Contact wells on a network of wires

(a) A network has the vertices A, B, wires of lengths AB = 1, and no leads. A continuous ψ on it has the energy ∫ψ′² − Σgᵢψ(i)², with g = (−1/2, 1) at the vertices. Enclose the lowest energy E₀.
(b) As in (a), with g = (−3/2, 1).
(c) As in (a), with g = (−2, 1).

Bounds are rounded outwards (lower ones down, upper ones up). Gaps and percentages come from the rounded numbers as printed.

(a) At fixed values v on the wells, the least ∫(ψ′² + κ²ψ²) is κv·Mv. A stretch of length L adds coth κL to M's diagonal at both ends and −1/sinh κL between them. So E₀ ≥ −κ² exactly when κM − diag g ≥ 0, and as no off-diagonal entry is positive it is enough that κ(Mv)ᵢ ≥ gᵢvᵢ for one positive v. Rational e^κ makes M rational.

κ = ln 5 gives (coth, 1/sinh) = (13/12, 5/12) for L = 1. With v = (1, 1),
  (2/3) ln 5 ≥ −1/2, as (Mv)₁ = 13/12 − 5/12 = 2/3
  (2/3) ln 5 ≥ 1, as (Mv)₂ = −5/12 + 13/12 = 2/3
so E₀ ≥ −ln²5 > −2.591.

κ = ln 3 gives (coth, 1/sinh) = (5/4, 3/4) for L = 1. With v = (4, 9),
  −(7/4) ln 3 ≥ −2, as (Mv)₁ = 5 − 27/4 = −7/4
  (33/4) ln 3 ≥ 9, as (Mv)₂ = −3 + 45/4 = 33/4
so E₀ ≥ −ln²3 > −1.207.

κ = ln(11/4) gives (coth, 1/sinh) = (137/105, 88/105) for L = 1. Then v = (1, 2) has Mv = (−13/35, 62/35), and κv·Mv = (−13/35 + 124/35) ln(11/4) < −1/2 + 4 = Σgv². So E₀ ≤ −ln²(11/4) < −1.023.

So −1.207 ≤ E₀ ≤ −1.023, a gap of 16% of |E₀|. Numerically (uncertified) E₀ ≈ −1.1832. On the same scale the lower bounds −2.591 and −1.207 miss it by 119% and 2.0%, and the upper by 14%.

(b) κ = ln 5 gives (coth, 1/sinh) = (13/12, 5/12) for L = 1. With v = (1, 1),
  (2/3) ln 5 ≥ −3/2, as (Mv)₁ = 13/12 − 5/12 = 2/3
  (2/3) ln 5 ≥ 1, as (Mv)₂ = −5/12 + 13/12 = 2/3
so E₀ ≥ −ln²5 > −2.591.

κ = ln(8/3) gives (coth, 1/sinh) = (73/55, 48/55) for L = 1. With v = (1, 3),
  −(71/55) ln(8/3) ≥ −3/2, as (Mv)₁ = 73/55 − 144/55 = −71/55
  (171/55) ln(8/3) ≥ 3, as (Mv)₂ = −48/55 + 219/55 = 171/55
so E₀ ≥ −ln²(8/3) > −0.963.

κ = ln(5/2) gives (coth, 1/sinh) = (29/21, 20/21) for L = 1. Then v = (1, 3) has Mv = (−31/21, 67/21), and κv·Mv = (−31/21 + 67/7) ln(5/2) < −3/2 + 9 = Σgv². So E₀ ≤ −ln²(5/2) < −0.839.

So −0.963 ≤ E₀ ≤ −0.839, a gap of 14% of |E₀|. Numerically (uncertified) E₀ ≈ −0.8637. On the same scale the lower bounds −2.591 and −0.963 miss it by 200% and 11%, and the upper by 2.9%.

(c) κ = ln 5 gives (coth, 1/sinh) = (13/12, 5/12) for L = 1. With v = (1, 1),
  (2/3) ln 5 ≥ −2, as (Mv)₁ = 13/12 − 5/12 = 2/3
  (2/3) ln 5 ≥ 1, as (Mv)₂ = −5/12 + 13/12 = 2/3
so E₀ ≥ −ln²5 > −2.591.

κ = ln(5/2) gives (coth, 1/sinh) = (29/21, 20/21) for L = 1. With v = (2, 7),
  −(82/21) ln(5/2) ≥ −4, as (Mv)₁ = 58/21 − 20/3 = −82/21
  (163/21) ln(5/2) ≥ 7, as (Mv)₂ = −40/21 + 29/3 = 163/21
so E₀ ≥ −ln²(5/2) > −0.840.

κ = ln(7/3) gives (coth, 1/sinh) = (29/20, 21/20) for L = 1. Then v = (1, 3) has Mv = (−17/10, 33/10), and κv·Mv = (−17/10 + 99/10) ln(7/3) < −2 + 9 = Σgv². So E₀ ≤ −ln²(7/3) < −0.717.

So −0.840 ≤ E₀ ≤ −0.717, a gap of 16% of |E₀|. Numerically (uncertified) E₀ ≈ −0.7590. On the same scale the lower bounds −2.591 and −0.840 miss it by 241% and 11%, and the upper by 5.5%.